Twelve impenetrable particles of unequal masses

Point particles of masses 1, 6, 6, 6, 6, 1, 6, 1, 6, 6, 1 and 2 keep that order in a hard box of length 1. H = −Σ(1/mᵢ)∂ᵢ², and ψ vanishes at every contact, so this is a billiard in a 12-simplex. Bound its ground energy E, in units of π².

Bounds are rounded outwards (lower ones down, upper ones up). Percentages come from the printed bounds.

Equal masses m are free fermions with E = 650/m, and adding mass lowers E, so 325/3 ≤ E ≤ 650.

Let s₀, …, s₁₂ be the gaps. Their product φ is positive, and its local energy Hφ/φ, whose minimum is a lower bound (Barta), is 2/(s₀s₁) + 1/(3s₁s₂) + 1/(3s₂s₃) + 1/(3s₃s₄) + 1/(3s₄s₅) + 2/(s₅s₆) + 1/(3s₆s₇) + 2/(s₇s₈) + 1/(3s₈s₉) + 1/(3s₉s₁₀) + 2/(s₁₀s₁₁) + 1/(s₁₁s₁₂). Apply AM–GM with the weights (8, 2, 3, 3, 2, 8, 1, 7, 2, 3, 6, 5)/50. The resulting monomial is least at s = (8, 10, 5, 6, 5, 10, 9, 8, 9, 5, 9, 11, 5)/100, so π²E ≥ 8×50³/(5²⁰·6¹³·7⁷·8³²·9²⁷·10²⁵·11¹¹·12⁶·18⁹)^(1/50), or E ≥ 168.9.

Dropping the kinetic energy of every (k + 1)-th particle turns it into a wall that may stand anywhere. A block between walls costs e/length², and by Hölder the blocks together cost at least (Σ∛e)³. Unequal blocks are triangles and tetrahedra, certified by finite elements. Their e and all cube roots are rounded down.

k | frozen particles | blocks' masses and e | cost
1 | 1, 3, 5, 7, 9, 11 | (6) 1/6; (6) 1/6; (1) 1; (1) 1; (6) 1/6; (2) 1/2 | (0.550 + 0.550 + 1 + 1 + 0.550 + 0.793)³ ≥ 87.70
1 | 2, 4, 6, 8, 10, 12 | (1) 1; (6) 1/6; (6) 1/6; (6) 1/6; (6) 1/6; (1) 1 | (1 + 0.550 + 0.550 + 0.550 + 0.550 + 1)³ ≥ 74.08
2 | 1, 4, 7, 10 | (6, 6) 5/6; (6, 1) 2.475; (1, 6) 2.475; (1, 2) 3.643 | (0.941 + 1.352 + 1.352 + 1.538)³ ≥ 139.2
2 | 2, 5, 8, 11 | (1) 1; (6, 6) 5/6; (1, 6) 2.475; (6, 6) 5/6; (2) 1/2 | (1 + 0.941 + 1.352 + 0.941 + 0.793)³ ≥ 127.0
2 | 3, 6, 9, 12 | (1, 6) 2.475; (6, 6) 5/6; (6, 1) 2.475; (6, 1) 2.475 | (1.352 + 0.941 + 1.352 + 1.352)³ ≥ 124.7
3 | 1, 5, 9 | (6, 6, 6) 7/3; (1, 6, 1) 9.806; (6, 1, 2) 6.729 | (1.326 + 2.140 + 1.887)³ ≥ 153.3
3 | 2, 6, 10 | (1) 1; (6, 6, 6) 7/3; (6, 1, 6) 4.941; (1, 2) 3.643 | (1 + 1.326 + 1.703 + 1.538)³ ≥ 172.5
3 | 3, 7, 11 | (1, 6) 2.475; (6, 6, 1) 5.220; (1, 6, 6) 5.220; (2) 1/2 | (1.352 + 1.734 + 1.734 + 0.793)³ ≥ 176.8
3 | 4, 8, 12 | (1, 6, 6) 5.220; (6, 1, 6) 4.941; (6, 6, 1) 5.220 | (1.734 + 1.703 + 1.734)³ ≥ 138.2

Each particle moves in k of its k + 1 rows, so E ≥ 87.70 + 74.08 ≥ 161.7, E ≥ (139.2 + 127.0 + 124.7)/2 ≥ 195.4 and E ≥ (153.3 + 172.5 + 176.8 + 138.2)/3 ≥ 213.6. From above, try Πsᵃ, with a power a for each gap.

gap | adjacent Σ1/m | a | Σ(1/m)/(2a − 1) | mean s
s₀ | 1 | 3/2 | 1/2 | 4/48 = 0.083
s₁ | 1 + 1/6 = 7/6 | 3/2 | 7/12 | 4/48 = 0.083
s₂ | 1/6 + 1/6 = 1/3 | 1 | 1/3 | 3/48 = 0.063
s₃ | 1/6 + 1/6 = 1/3 | 1 | 1/3 | 3/48 = 0.063
s₄ | 1/6 + 1/6 = 1/3 | 1 | 1/3 | 3/48 = 0.063
s₅ | 1/6 + 1 = 7/6 | 3/2 | 7/12 | 4/48 = 0.083
s₆ | 1 + 1/6 = 7/6 | 3/2 | 7/12 | 4/48 = 0.083
s₇ | 1/6 + 1 = 7/6 | 3/2 | 7/12 | 4/48 = 0.083
s₈ | 1 + 1/6 = 7/6 | 3/2 | 7/12 | 4/48 = 0.083
s₉ | 1/6 + 1/6 = 1/3 | 1 | 1/3 | 3/48 = 0.063
s₁₀ | 1/6 + 1 = 7/6 | 3/2 | 7/12 | 4/48 = 0.083
s₁₁ | 1 + 1/2 = 3/2 | 7/4 | 3/5 | 4.5/48 = 0.094
s₁₂ | 1/2 | 5/4 | 1/3 | 3.5/48 = 0.073

With Σ(2a + 1) = 48 and the fourth column's sum, Dirichlet's integral gives π²E ≤ 47×46×(94/15)/4. A polynomial factor improves on it:

degree | terms | E ≤ | excess over 213.6 | time
0 | 1 | 343.2 | 61% | 10 ms
1 | 13 | 340.1 | 59% | 10 ms
2 | 91 | 307.4 | 44% | 30 ms
3 | 455 | 298.9 | 40% | 0.7 s

So 213.6 ≤ E ≤ 298.9, where the lower bound is that of k = 3. The last trial state has the mean gaps (0.082, 0.085, 0.059, 0.059, 0.059, 0.087, 0.087, 0.087, 0.087, 0.060, 0.086, 0.095, 0.067).